Inner projections for two electrons in a three-dimensional trap, with truncated Coulomb repulsion

Two electrons in ℝ³ have H = ½(p₁² + p₂² + r₁² + r₂²) + V in oscillator units, with V = 5/(0.5 + r) at distance r. E is the second level with relative angular momentum 4 (a singlet) and an unexcited centre of mass.

Bounds are rounded outwards (lower ones down, upper ones up). Gaps come from the printed numbers.

Write the state as f(r) times the free r⁴ exp(−r²/4). On f, H = 7 + K + V, and means ⟨…⟩ have the weight r¹⁰ exp(−r²/2). Here Krᵏ = k rᵏ − k(k + 9) rᵏ⁻², so Kr² = −22 + 2r² and Kr³ = −36r + 3r³. Its levels are 0, 2, 4, 6, … ⟨Krᵏ⟩ = 0 and ⟨r⟩ = μ = (256/63)√(2/π) ≈ 3.242198 give ⟨r²⟩ = 11, ⟨r³⟩ = 12μ, ⟨r⁴⟩ = 143, ⟨r⁵⟩ = 168μ, ⟨r⁶⟩ = 2145 and ⟨r⁷⟩ = 2688μ.

Schwarz's inequality gives V ≥ |g⟩⟨g|/⟨g²/V⟩ for any g. Choosing g = (K − ε)f makes this weaker repulsion solvable: it lifts as many of K's levels above ε as the quadratic form G = ⟨fg⟩ + ⟨g²/V⟩ has negative directions. Try f = 1 − (1/11)r², with Kf = 2 − (2/11)r² and 1/V = (0.5 + r)/5:
⟨f²⟩ = ⟨1 − (2/11)r² + (1/121)r⁴⟩ = 1 − 2 + 13/11 = 2/11
⟨(0.5 + r)f²⟩ = ⟨1/2 + r − (1/11)r² − (2/11)r³ + (1/242)r⁴ + (1/121)r⁵⟩ = 1/11 + (25/121)μ.
So G ≈ 0.15216(ε − 2)² − 0.18182(ε − 2), negative from 2.000 to 3.195. Hence E − 7 ≥ 3.194.

At ε = 3.291, one of two levels must be lifted:
f = 1 + 0.0274r² − 0.0314r³
g = −3.8938 + 1.1304r − 0.0353734r² + 0.0091374r³
⟨fg⟩ ≈ ⟨−3.8938 + 1.1304r − 0.14206352r² + 0.16237568r³ − 0.036463791r⁴ + 0.0013610895r⁵ − 0.00028691436r⁶⟩ ≈ −0.562453
⟨g²/V⟩ ≈ ⟨1.5161678 + 2.1520254r − 1.6052928r² + 0.29554255r³ − 0.028035209r⁴ + 0.0043171781r⁵ − 0.00012093915r⁶ + 0.000016698416r⁷⟩ ≈ 0.562325.
G ≈ −0.000128 < 0, so E − 7 ≥ 3.291. Bazley's projection on 2, 3, 4, 8 and 16 of K's eigenfunctions gives 3.260, 3.2871, 3.2902, 3.291504 and 3.2915570.

Building f from the first n of 1, r², r³, …, with Rayleigh–Ritz in the same, encloses E − 7. Gaps are relative to V's shift of this level, about 1.29.
n | lower | upper | gap | time
3 | 3.29130 | 3.29168 | 0.029% | 9 ms
4 | 3.29147 | 3.29159 | 0.0093% | 10 ms
6 | 3.2915551 | 3.2915593 | 0.00033% | 20 ms
8 | 3.29155853 | 3.29155874 | 1.6×10⁻⁵% | 30 ms
12 | 3.29155871937 | 3.29155872038 | 7.8×10⁻⁸% | 70 ms
So 10.29155871937 ≤ E ≤ 10.29155872038.